# Turning a rounded numerical certificate into a proof: one C–N π bond and one lone pair of the molecule C1=NCC1 with its C1–C4 bond stretched to 2.10 Å

The molecule C₃H₅N (SMILES C1=NCC1, with its heavy atoms numbered from the left), with its C1–C4 bond stretched from 1.49 to 2.10 Å. Bond lengths in Å: C1–N 1.25. We keep 4 electrons in 3 localized RHF/cc-pVDZ orbitals, and freeze the other 26. Filled in the mean field: 1 = sp(N), 2 = π(C1–N). Empty: 3 = π*(C1–N).

H = Σ h_pq E_pq + ½ Σ (pq|rs) (E_pq E_rs − δ_qr E_ps), where E_pq = a†_p↑ a_q↑ + a†_p↓ a_q↓. It is defined by these rounded integrals, in units of 5 millihartree, with h_pq = h_qp and (pq|rs) = (qp|rs) = (rs|pq). Any others are zero.
h11 = −441, h22 = −374, h33 = −305, h23 = 65
(11|11) = 149, (11|22) = 95, (11|33) = 96, (22|22) = 101, (22|33) = 101, (33|33) = 108
(12|12) = 7, (13|13) = 8, (23|23) = 30
(11|23) = −32, (22|23) = −8, (33|23) = −4
(12|13) = −7

Proved bounds are rounded outwards, and the gaps between them come from the printed numbers. Means, estimates and other approximate numbers below are rounded one at a time, so a list of them can miss its exact total in the last digit, and one that shows as zero may just be small.

Let E be the lowest energy of 4 electrons with total spin 0. A numerical solver can find a sum of squares that nearly equals H − L, but its output is inexact, so it proves nothing as it stands. The aim is to repair it while giving up as little of L as possible. We keep very few digits here, so that the cost of each step shows.

## A trial state

H is small enough to diagonalize numerically, so we use the ground state and its energy to choose a short trial state, allowing up to nine configurations and 30 determinants in all. For an upper bound, mix these configurations, where |220⟩ means a†_1↑ a†_1↓ a†_2↑ a†_2↓ acting on the vacuum, and so on:
φ1 = |220⟩
φ2 = |202⟩
φ3 = |022⟩
The determinant |220⟩ has the energy −2·441 − 2·374 + 149 + 101 + 4·95 − 2·7 = −1014. By the Slater–Condon rules, the lower triangle of ⟨φi|H + 1014|φj⟩ is
φ1: 0
φ2: 30, 147
φ3: 8, 7, 209
Take ψ = 100 φ1 − 19 φ2 − 3 φ3. Then ⟨ψ|H + 1014|ψ⟩ = −63054 and ⟨ψ|ψ⟩ = 10370, so E ≤ −1014 − 63054/10370 ≤ −1020.08.

## The solver's answer

Let e_pqrs = E_pq E_rs − δ_qr E_ps, n_p = E_pp and T_pq = E_pq + E_qp, with numbers in place of subscripts, as in e1123, let N count the electrons, and let S² be the square of their total spin. P_pp = a_p↓ a_p↑ and P_pq = a_q↓ a_p↑ + a_p↓ a_q↑ remove singlet pairs. R_pq = (√2 a_q↑ a_p↑, a_q↓ a_p↑ + a_q↑ a_p↓, √2 a_q↓ a_p↓) removes a triplet pair. S_pq = ½ a_p† σ a_q, with σ the Pauli matrices, is a spin vector. Products of vectors are summed over their components. We give the solver a small penalty, refined over three runs, that favours using fewer operators. The solver says that H − L ≈ Σ G_XY X†Y + Z, with L = −1020.1, where
Z = (N − 4)(−225.9 + 65.1 n1 + 45.4 n2 + 56.4 n3 − 10.2 T23) + 2.8 S²
vanishes on the states in question. G should be positive semidefinite, which would make the first part a sum of squares. It has these blocks, shown by their lower triangles.

Block 1:
P11†: 23.4
P22†: 18.7, 15
P33†: 4.3, 3.5, 0.8
P23†: −2.8, −2.3, −0.5, 0.3

Block 2:
R23†: 12.8

Block 3:
n1: 0.1
n2: −0.1, 0.1
E23: −2.6, 2.1, 50.2
E32: −0.5, 0.4, 9.8, 1.9
n3: −0.2, 0.1, 3, 0.6, 0.2

Block 4:
E12: 16
E13: 3.3, 22.2
E21: −2.5, −0.7, 0.4
E31: 0.1, 0.7, 0, 0

Block 5:
S11: 0.4
S22: −0.4, 0.5
S23: 3.1, −3.3, 23.8
S32: −0.6, 0.6, −4.6, 0.9
S33: −0.7, 0.7, −5.3, 1, 1.2

Block 6:
S12: 27.3
S13: 36.3, 48.2
S21: 4.5, 5.9, 0.7
S31: −1.1, −1.5, −0.2, 0

## What is wrong with it

First, the identity isn't exact. To find the error ε = H − L − Z − Σ G X†Y, put everything in normal order, using
P_pr†P_qs = e_pqrs + e_psrq, halved for each P with two equal indices
R_pr†R_qs = e_pqrs − e_psrq
E_qp†E_rs = e_pqrs + δ_qr E_ps
S_qp†S_rs = ¾ δ_qr E_ps − ¼ e_pqrs − ½ e_psrq
The adjoints of P and R give the same two-electron terms, along with one-electron terms and constants from their commutators. An operator and its adjoint have the same mean in a real state, so we count them together. For example, here are a few coefficients in H, less those in Z and in each block that has them:
e1133: 96 − 120.1 + 0.4 − 0.35 + 24.1 = 0.05
e1313: 8 − 4.3 − 1.4 − 2.25 = 0.05
e1331: 8 + 2.8 − 22.2 − 0.7 + 12.05 = −0.05
e2223: −16 + 20.4 + 4.6 − 5 − 4.05 = −0.05
e2332: 30 + 2.8 − 0.3 + 12.8 − 52.1 + 6.875 = 0.075
Altogether,
ε = −0.1 + 0.175 E11 + 0.175 E22 + 0.2 E23 − 0.1 e1122 − 0.05 e1123 + 0.05 e1133 + 0.05 e1212 − 0.05 e1231 + 0.05 e1313 − 0.05 e1331 − 0.025 e2222 − 0.05 e2223 + 0.075 e2332 − 0.25 e2333

Second, an optimal G has eigenvalues at zero, and rounding pushes some of them below it. The blocks' lowest eigenvalues, rounded down and checked exactly, are −0.084, 12.8, −0.064, −0.034, −0.04 and −0.092.

## The crudest repair

The mean of each E is at most 2 in size, and that of each e at most 4. Adding up the sizes of the coefficients gives ε ≥ −0.1 − 2·0.55 − 4·0.8 = −4.4. A block whose lowest eigenvalue is −η is at least −η Σ X†X, and each X†X is at most its largest eigenvalue:
block 1: Σ X†X ≤ 1 + 1 + 1 + 2 = 5
block 3: Σ X†X ≤ 4 + 4 + 2 + 2 + 4 = 16
block 4: Σ X†X ≤ 2 + 2 + 2 + 2 = 8
block 5: Σ X†X ≤ 0.75 + 0.75 + 1.5 + 1.5 + 0.75 = 5.25
block 6: Σ X†X ≤ 1.5 + 1.5 + 1.5 + 1.5 = 6
So E ≥ −1020.1 − 4.4 − 5·0.084 − 16·0.064 − 8·0.034 − 5.25·0.04 − 6·0.092 = −1026.978.

## Using the number of pairs

That allows every term of ε to be as bad as the limits of 2 and 4 permit, all at once, although its mean in ψ is only about 0.16. A better way is to treat ε like a Hamiltonian. For a fixed number of particles it is a constant plus a sum over pairs, with its one-particle part shared among each particle's partners. So it is at least that constant, plus the number of singlet pairs times the lowest singlet eigenvalue of that two-particle matrix, and the same for triplets. Here the electrons form 3 singlet and 3 triplet pairs, and the 2 holes 1 and 0. With the eigenvalues rounded down,
by electrons, ε ≥ −0.1 − 3·0.089 − 3·0.017 = −0.418
by holes, ε ≥ 0.3 − 0.276 = 0.024

The same method applies to the sum of the terms −η Σ X†X, whose mean in ψ is about −0.99. By electrons, it is at least −0.42 − 3·0.318 + 3·0.001 = −1.371. By holes, it is at least −0.768 − 0.306 = −1.074. So E ≥ −1020.1 + 0.024 − 1.074 = −1021.15.

## Letting the pair blocks absorb the errors

An error only matters in the directions where G is nearly zero. Elsewhere G can absorb it for nothing. The blocks of P and R are themselves a two-particle matrix for electrons, and those of their adjoints are one for holes. So add ε, and the terms −η Σ X†X of all the other blocks, to one of these before taking its lowest eigenvalues.
With blocks 1 and 2, by holes, the sum is at least −0.468 − 0.307 = −0.775.
So E ≥ −1020.1 − 0.775 = −1020.875.

## Raising only the cheap diagonal entries

Adding η to every diagonal entry of a block costs η times the mean of Σ X†X. It may be cheaper to raise only the entries that its negative directions need, and among those to prefer an X†X with a small mean in ψ.
In block 3 the means are about 4.00, 3.86, 0.07, 1.93 and 0.14. Adding 0.06 for n1, 0.04 for E32 and 0.12 for n3 makes it positive.
In block 4 the means are about 0.00, 0.00, 0.07 and 1.93. Adding 0.06 for E21 and 0.03 for E31 makes it positive.
In block 5 the means are about 0.00, 0.00, 0.05, 1.45 and 0.00. Adding 0.03 for S11, 0.15 for S22, 0.01 for S32 and 0.09 for S33 makes it positive.
In block 6 the means are about 0.00, 0.00, 0.05 and 1.45. Adding 0.2 for S12, 0.12 for S21 and 0.07 for S31 makes it positive.
With these in place of the terms in η, the sum by holes is at least −0.42 − 0.168 = −0.588. So E ≥ −1020.1 − 0.588 = −1020.688.

## Writing out the squares instead

Another way to make a block positive is to write it as explicit squares. Complete the square on its largest diagonal entry, round the coefficients, and repeat until only rounding errors are left. Squares are positive however they are rounded, and what is left of the block joins ε.
block 3: 50.2|E23 − 0.05 n1 + 0.04 n2 + 0.2 E32 + 0.06 n3|²
block 4: 22.2|E13 + 0.15 E12 − 0.03 E21 + 0.03 E31|² + 15.5|E12 − 0.15 E21|²
block 5: 23.8|S23 + 0.13 S11 − 0.14 S22 − 0.19 S32 − 0.22 S33|²
block 6: 48.2|S13 + 0.75 S12 + 0.12 S21 − 0.03 S31|² + 0.19|S12 + 0.86 S21 − 0.08 S31|²
With no terms in η, the sum by holes is then at least −0.202 − 0.16 = −0.362. So E ≥ −1020.1 − 0.362 = −1020.462.

## What each repair costs

| repair | loss from L, in millihartree |
| --- | --- |
| adding up the sizes | 34.4 |
| counting pairs | 5.25 |
| absorbing the errors | 3.88 |
| raising only the cheap entries | 2.94 |
| writing out the squares | 1.81 |

## Result

So, rounding outwards, −1020.47 ≤ E ≤ −1020.08 is proved for this Hamiltonian. The window is 0.39 wide (about 2.0 millihartree). Diagonalizing in floating point gives E ≈ −1020.10, which isn't part of the proof.

# The same method for the π electrons of selenium dioxide with its O1–Se–O3 angle at 85°

Selenium dioxide (O₂Se, SMILES O=[Se]=O, with its heavy atoms numbered from the left), with its O1–Se–O3 angle set to 85°. Bond lengths in Å: O1–Se, Se–O3 1.57. We keep 4 electrons in 3 atom-centred combinations of RHF/def2-SVP orbitals, and freeze the other 46. They are 1 = p(O1), 2 = p(Se), 3 = p(O3).

H = Σ h_pq E_pq + ½ Σ (pq|rs) (E_pq E_rs − δ_qr E_ps), where E_pq = a†_p↑ a_q↑ + a†_p↓ a_q↓. It is defined by these rounded integrals, in units of 10 millihartree, with h_pq = h_qp and (pq|rs) = (qp|rs) = (rs|pq). Any others are zero.
h11 = −161, h22 = −138, h33 = −161, h12 = −11, h13 = −1, h23 = −11
(11|11) = 76, (11|22) = 30, (11|33) = 24, (22|22) = 45, (22|33) = 30, (33|33) = 76
(12|12) = 1, (23|23) = 1
(11|13) = 1, (33|13) = 1

Let E be the lowest energy of 4 electrons with total spin 0.

## A trial state

H is small enough to diagonalize numerically, so we use the ground state and its energy to choose a short trial state, allowing up to nine configurations and 30 determinants in all. For an upper bound, mix these configurations, where |↑↓2⟩ means a†_1↑ a†_2↓ a†_3↑ a†_3↓ acting on the vacuum, and so on:
φ1 = |2↑↓⟩ − |2↓↑⟩ + |↑↓2⟩ − |↓↑2⟩
φ2 = |↑2↓⟩ − |↓2↑⟩
φ3 = |202⟩
φ4 = |220⟩ + |022⟩
The determinant |2↑↓⟩ has the energy −2·161 − 138 − 161 + 76 + 2·30 + 2·24 + 30 − 1 = −408. By the Slater–Condon rules, the lower triangle of ⟨φi|H + 408|φj⟩ is
φ1: 0
φ2: 44, −6
φ3: −44, 0, 12
φ4: −44, 0, 2, 98
Take ψ = 18 φ1 − 17 φ2 + 20 φ3 + 5 φ4. Then ⟨ψ|H + 408|ψ⟩ = −60612 and ⟨ψ|ψ⟩ = 2324, so E ≤ −408 − 60612/2324 ≤ −434.08.

## The solver's answer

The solver says that H − L ≈ Σ G_XY X†Y + Z, with L = −434.09, where
Z = (N − 4)(−80 + 13.9 n1 + 23 n2 + 13.9 n3 − 0.8 T12 + 4.5 T13 − 0.8 T23) + 4 S²
vanishes on the states in question. G should be positive semidefinite, which would make the first part a sum of squares. It has these blocks, shown by their lower triangles.

Block 1:
P11†: 48.6
P22†: 2.1, 0.2
P33†: 1, 2.1, 48.6
P12†: 2.4, 0.1, 1, 0.1
P13†: −4.9, −0.4, −4.9, −0.3, 1
P23†: 1, 0.1, 2.4, 0.1, −0.3, 0.1

Block 2:
R12†: 1.2
R23†: −1.2, 1.2

Block 3:
n1: 3.1
E12: −3.3, 3.5
E13: 1.2, −1.5, 2
E21: 1.9, −2, 0.6, 2.6
n2: −2.3, 2.6, −2.3, −2.8, 4.6
E23: 0.9, −1.2, 2.2, 0.9, −2.8, 2.6
E31: 1.1, −1.1, 0.3, 2.2, −2.3, 0.6, 2
E32: 0.6, −0.5, −1.1, −1.2, 2.6, −2, −1.5, 3.5
n3: −0.8, 0.6, 1.1, 0.9, −2.3, 1.9, 1.2, −3.3, 3.1

Block 4:
S11: 0.4
S12: −0.7, 1.2
S13: 0.6, −1.1, 1.1
S21: 1, −1.9, 1.8, 3
S22: −1, 1.9, −1.8, −3, 2.9
S23: 1, −1.9, 1.8, 3, −3, 3
S31: 0.6, −1.1, 1.1, 1.8, −1.8, 1.8, 1.1
S32: −0.7, 1.2, −1.1, −1.9, 1.9, −1.9, −1.1, 1.2
S33: 0.4, −0.7, 0.6, 1, −1, 1, 0.6, −0.7, 0.4

## What is wrong with it

First, the identity isn't exact.
For example, here are a few coefficients in H, less those in Z and in each block that has them:
e1133: 24 − 25.8 − 1 + 1.6 + 1.3 = 0.1
e1212: 1 − 2.1 + 4 − 2.85 = 0.05
e1221: 1 + 4 − 0.1 + 1.2 − 6.1 + 0.05 = 0.05
e1222: 1.6 − 0.2 + 0.4 − 1.65 = 0.15
e2332: 1 + 4 − 0.1 + 1.2 − 6.1 + 0.05 = 0.05
Altogether,
ε = −0.11 − 0.075 E11 − 0.1 E13 + 0.025 E22 − 0.075 E33 + 0.05 e1112 + 0.05 e1123 + 0.1 e1133 + 0.05 e1212 + 0.05 e1213 + 0.05 e1221 + 0.15 e1222 − 0.1 e1223 − 0.15 e1231 − 0.1 e1232 + 0.05 e1233 + 0.05 e1313 + 0.05 e1323 − 0.05 e1331 − 0.15 e1332 − 0.025 e2222 + 0.15 e2223 + 0.05 e2323 + 0.05 e2332 + 0.05 e2333

Second, an optimal G has eigenvalues at zero, and rounding pushes some of them below it. The blocks' lowest eigenvalues, rounded down and checked exactly, are −0.093, 0, −0.081 and −0.112.

## The crudest repair

Adding up the sizes of the coefficients gives ε ≥ −0.11 − 2·0.275 − 4·1.525 = −6.76. A block whose lowest eigenvalue is −η is at least −η Σ X†X, and each X†X is at most its largest eigenvalue:
block 1: Σ X†X ≤ 1 + 1 + 1 + 2 + 2 + 2 = 9
block 3: Σ X†X ≤ 4 + 2 + 2 + 2 + 4 + 2 + 2 + 2 + 4 = 24
block 4: Σ X†X ≤ 0.75 + 1.5 + 1.5 + 1.5 + 0.75 + 1.5 + 1.5 + 1.5 + 0.75 = 11.25
So E ≥ −434.09 − 6.76 − 9·0.093 − 24·0.081 − 11.25·0.112 = −444.891.

## Using the number of pairs

That allows every term of ε to be as bad as the limits of 2 and 4 permit, all at once, although its mean in ψ is only about 0.38. A better way is to treat ε like a Hamiltonian. Here the electrons form 3 singlet and 3 triplet pairs, and the 2 holes 1 and 0. With the eigenvalues rounded down,
by electrons, ε ≥ −0.11 − 3·0.184 − 3·0.174 = −1.184
by holes, ε ≥ −0.11 − 0.628 = −0.738

The same method applies to the sum of the terms −η Σ X†X, whose mean in ψ is about −1.48. By electrons, it is at least −0.837 − 3·0.324 + 3·0.074 = −1.587. By holes, it is at least −0.972 − 0.522 = −1.494. So E ≥ −434.09 − 0.738 − 1.494 = −436.322.

## Letting the pair blocks absorb the errors

The blocks of P and R are themselves a two-particle matrix for electrons, and those of their adjoints are one for holes. So add ε, and the terms −η Σ X†X of all the other blocks, to one of these before taking its lowest eigenvalues.
With blocks 1 and 2, by holes, the sum is at least −1.082 − 0.868 = −1.95.
So E ≥ −434.09 − 1.95 = −436.04.

## Raising only the cheap diagonal entries

In block 3 the means are about 2.37, 0.83, 0.80, 1.18, 1.64, 1.18, 0.80, 0.83 and 2.37. Adding 0.06 for n1, 0.13 for E12, 0.17 for E13, 0.17 for E31, 0.13 for E32 and 0.06 for n3 makes it positive.
In block 4 the means are about 0.40, 0.20, 0.23, 0.47, 0.42, 0.47, 0.23, 0.20 and 0.40. Adding 0.23 for S12, 0.04 for S13, 0.11 for S22, 0.04 for S31 and 0.23 for S32 makes it positive.
With these in place of the terms in η, the sum by holes is at least −0.59 − 1.22 = −1.81. So E ≥ −434.09 − 1.81 = −435.9.

## Writing out the squares instead

block 3: 4.6|n2 − 0.5 n1 + 0.57 E12 − 0.5 E13 − 0.61 E21 − 0.61 E23 − 0.5 E31 + 0.57 E32 − 0.5 n3|² + 2.01|E12 − 0.99 n1 − 0.09 E13 − 0.2 E21 + 0.2 E23 + 0.11 E31 − 0.99 E32 + 0.95 n3|² + 0.83|E13 + E23 − 0.15 n1 − 1.01 E21 − E31 + 0.04 E32 + 0.15 n3|²
block 4: 3|S21 + S23 + 0.33 S11 − 0.63 S12 + 0.6 S13 − S22 + 0.6 S31 − 0.63 S32 + 0.33 S33|²
With no terms in η, the sum by holes is then at least −0.122864 − 0.37 = −0.492864. So E ≥ −434.09 − 0.492864 = −434.582864.

## What each repair costs

| repair | loss from L, in millihartree |
| --- | --- |
| adding up the sizes | 108 |
| counting pairs | 22.3 |
| absorbing the errors | 19.5 |
| raising only the cheap entries | 18.1 |
| writing out the squares | 4.93 |

## Result

So, rounding outwards, −434.59 ≤ E ≤ −434.08 is proved for this Hamiltonian. The window is 0.51 wide (about 5.1 millihartree). Diagonalizing in floating point gives E ≈ −434.09, which isn't part of the proof.

# The same method for 4 electrons in 3 orbitals of selenium dioxide with its O1–Se–O3 angle at 180°

Selenium dioxide (O₂Se, SMILES O=[Se]=O, with its heavy atoms numbered from the left), with its O1–Se–O3 angle set to 180°. Bond lengths in Å: O1–Se, Se–O3 1.57. We keep 4 electrons in 3 atom-centred combinations of RHF/def2-SVP orbitals, and freeze the other 46. They are 1 = p(O1), 2 = p(Se), 3 = p(O3).

H = Σ h_pq E_pq + ½ Σ (pq|rs) (E_pq E_rs − δ_qr E_ps), where E_pq = a†_p↑ a_q↑ + a†_p↓ a_q↓. It is defined by these rounded integrals, in units of 10 millihartree, with h_pq = h_qp and (pq|rs) = (qp|rs) = (rs|pq). Any others are zero.
h11 = −153, h22 = −137, h33 = −153, h12 = −9, h13 = 1, h23 = −9
(11|11) = 76, (11|22) = 30, (11|33) = 18, (22|22) = 45, (22|33) = 30, (33|33) = 76
(12|12) = 1, (23|23) = 1
(11|13) = 1, (11|23) = −1, (22|13) = −1, (33|12) = −1, (33|13) = 1

Let E be the lowest energy of 4 electrons with total spin 0.

## A trial state

H is small enough to diagonalize numerically, so we use the ground state and its energy to choose a short trial state, allowing up to nine configurations and 30 determinants in all. For an upper bound, mix these configurations, where |2↑↓⟩ means a†_1↑ a†_1↓ a†_2↑ a†_3↓ acting on the vacuum, and so on:
φ1 = |2↑↓⟩ − |2↓↑⟩ + |↑↓2⟩ − |↓↑2⟩
φ2 = |202⟩
φ3 = |↑2↓⟩ − |↓2↑⟩
φ4 = |220⟩ + |022⟩
The determinant |2↑↓⟩ has the energy −2·153 − 137 − 153 + 76 + 2·30 + 2·18 + 30 − 1 = −395. By the Slater–Condon rules, the lower triangle of ⟨φi|H + 395|φj⟩ is
φ1: −4
φ2: −44, 7
φ3: 40, 0, −8
φ4: −44, 2, 0, 108
Take ψ = 8 φ1 + 10 φ2 − 7 φ3 + 2 φ4. Then ⟨ψ|H + 395|ψ⟩ = −12364 and ⟨ψ|ψ⟩ = 462, so E ≤ −395 − 12364/462 ≤ −421.76.

## The solver's answer

The solver says that H − L ≈ Σ G_XY X†Y + Z, with L = −421.77, where
Z = (N − 4)(−70.5 + 11.5 n1 + 22.5 n2 + 11.5 n3 − 1.9 T12 + 4 T13 − 1.9 T23) + 4.1 S²
vanishes on the states in question. G should be positive semidefinite, which would make the first part a sum of squares. It has these blocks, shown by their lower triangles.

Block 1:
P11†: 52.3
P22†: 5.3, 1.1
P33†: 1.7, 5.3, 52.3
P12†: 3.7, 0.6, 2.8, 0.4
P13†: −4.3, −0.9, −4.3, −0.5, 0.7
P23†: 2.8, 0.6, 3.7, 0.4, −0.5, 0.4

Block 2:
R12†: 2.3
R13†: 1, 0.5
R23†: 1, 1, 2.3

Block 3:
n1: 3.6
E12: −3.9, 4.3
E13: 0, −0.5, 2.2
E21: 2.5, −2.6, −0.4, 2.8
n2: −1.9, 2.4, −1.8, −2, 3.7
E23: −0.5, 0, 2.4, −0.5, −2, 2.8
E31: 1.8, −1.9, −0.5, 2.4, −1.8, −0.4, 2.2
E32: 1.5, −1.2, −1.9, 0, 2.4, −2.6, −0.5, 4.3
n3: −1.7, 1.5, 1.8, −0.5, −1.9, 2.5, 0, −3.9, 3.6

Block 4:
S11: 0.2
S12: −0.2, 0.2
S13: 0.3, −0.3, 0.5
S21: 0.7, −0.6, 1.1, 2.2
S22: −0.6, 0.5, −0.8, −1.8, 1.4
S23: 0.7, −0.6, 1.1, 2.2, −1.8, 2.2
S31: 0.3, −0.3, 0.5, 1.1, −0.8, 1.1, 0.5
S32: −0.2, 0.2, −0.3, −0.6, 0.5, −0.6, −0.3, 0.2
S33: 0.2, −0.2, 0.3, 0.7, −0.6, 0.7, 0.3, −0.2, 0.2

## What is wrong with it

First, the identity isn't exact.
For example, here are a few coefficients in H, less those in Z and in each block that has them:
e1113: 2 − 8 + 8.6 − 3.6 + 0.9 = −0.1
e1122: 30 − 31.95 − 0.4 − 2.3 + 3.8 + 0.9 = 0.05
e1133: 18 − 20.95 − 0.7 − 0.5 + 3.4 + 0.6 = −0.15
e1333: 2 − 8 + 8.6 − 3.6 + 0.9 = −0.1
e2233: 30 − 31.95 − 0.4 − 2.3 + 3.8 + 0.9 = 0.05
Altogether,
ε = 0.47 − 0.05 E11 + 0.45 E12 + 0.4 E13 − 0.025 E22 + 0.45 E23 − 0.05 E33 − 0.025 e1111 − 0.05 e1112 − 0.1 e1113 + 0.05 e1122 − 0.15 e1123 − 0.15 e1133 + 0.2 e1213 − 0.1 e1221 − 0.15 e1222 + 0.2 e1223 + 0.1 e1231 − 0.15 e1233 + 0.05 e1313 + 0.2 e1323 − 0.05 e1331 + 0.1 e1332 − 0.1 e1333 − 0.125 e2222 − 0.15 e2223 + 0.05 e2233 − 0.1 e2332 − 0.05 e2333 − 0.025 e3333

Second, an optimal G has eigenvalues at zero, and rounding pushes some of them below it. The blocks' lowest eigenvalues, rounded down and checked exactly, are −0.028, −0.09, −0.107 and −0.155.

## The crudest repair

Adding up the sizes of the coefficients gives ε ≥ 0.47 − 2·1.425 − 4·2.425 = −12.08. A block whose lowest eigenvalue is −η is at least −η Σ X†X, and each X†X is at most its largest eigenvalue:
block 1: Σ X†X ≤ 1 + 1 + 1 + 2 + 2 + 2 = 9
block 2: Σ X†X ≤ 6 + 6 + 6 = 18
block 3: Σ X†X ≤ 4 + 2 + 2 + 2 + 4 + 2 + 2 + 2 + 4 = 24
block 4: Σ X†X ≤ 0.75 + 1.5 + 1.5 + 1.5 + 0.75 + 1.5 + 1.5 + 1.5 + 0.75 = 11.25
So E ≥ −421.77 − 12.08 − 9·0.028 − 18·0.09 − 24·0.107 − 11.25·0.155 = −440.03375.

## Using the number of pairs

That allows every term of ε to be as bad as the limits of 2 and 4 permit, all at once, although its mean in ψ is only about 0.03. A better way is to treat ε like a Hamiltonian. Here the electrons form 3 singlet and 3 triplet pairs, and the 2 holes 1 and 0. With the eigenvalues rounded down,
by electrons, ε ≥ 0.47 − 3·0.277 − 3·0.15 = −0.811
by holes, ε ≥ 0.17 − 0.5 = −0.33

The same method applies to the sum of the terms −η Σ X†X, whose mean in ψ is about −1.80. By electrons, it is at least −1.872 − 3·0.068 + 3·0.081 = −1.833. By holes, it is at least −1.284 − 0.521 = −1.805. So E ≥ −421.77 − 0.33 − 1.805 = −423.905.

## Letting the pair blocks absorb the errors

The blocks of P and R are themselves a two-particle matrix for electrons, and those of their adjoints are one for holes. So add ε, and the terms −η Σ X†X of all the other blocks, to one of these before taking its lowest eigenvalues.
With blocks 1 and 2, by holes, the sum is at least −1.114 − 0.913 = −2.027.
So E ≥ −421.77 − 2.027 = −423.797.

## Raising only the cheap diagonal entries

In block 3 the means are about 2.50, 0.78, 0.72, 1.26, 1.47, 1.26, 0.72, 0.78 and 2.50. Adding 0.01 for n1, 0.15 for E12, 0.11 for E13, 0.1 for n2, 0.11 for E31, 0.15 for E32 and 0.01 for n3 makes it positive.
In block 4 the means are about 0.37, 0.17, 0.22, 0.53, 0.42, 0.53, 0.22, 0.17 and 0.37. Adding 0.11 for S11, 0.35 for S13, 0.19 for S22, 0.35 for S31 and 0.11 for S33 makes it positive.
With these in place of the terms in η, the sum by holes is at least −0.31 − 0.836 = −1.146. So E ≥ −421.77 − 1.146 = −422.916.

## Writing out the squares instead

block 3: 4.3|E12 − 0.91 n1 − 0.12 E13 − 0.6 E21 + 0.56 n2 − 0.44 E31 − 0.28 E32 + 0.35 n3|² + 3.96|E32 + 0.1 n1 − 0.52 E13 − 0.18 E21 + 0.78 n2 − 0.66 E23 − 0.26 E31 − 0.88 n3|² + 1.12|E21 + 0.2 n1 − 0.96 E13 − 0.86 E23 + 0.96 E31 − 0.2 n3|² + 0.25|E23 − 0.19 n1 + 0.47 E13 + 0.16 n2 − 0.63 E31 + 0.03 n3|²
block 4: 2.2|S21 + S23 + 0.32 S11 − 0.27 S12 + 0.5 S13 − 0.82 S22 + 0.5 S31 − 0.27 S32 + 0.32 S33|²
With no terms in η, the sum by holes is then at least −0.23 − 0.292 = −0.522. So E ≥ −421.77 − 0.522 = −422.292.

## What each repair costs

| repair | loss from L, in millihartree |
| --- | --- |
| adding up the sizes | 183 |
| counting pairs | 21.3 |
| absorbing the errors | 20.3 |
| raising only the cheap entries | 11.5 |
| writing out the squares | 5.22 |

## Result

So, rounding outwards, −422.30 ≤ E ≤ −421.76 is proved for this Hamiltonian. The window is 0.54 wide (about 5.4 millihartree). Diagonalizing in floating point gives E ≈ −421.77, which isn't part of the proof.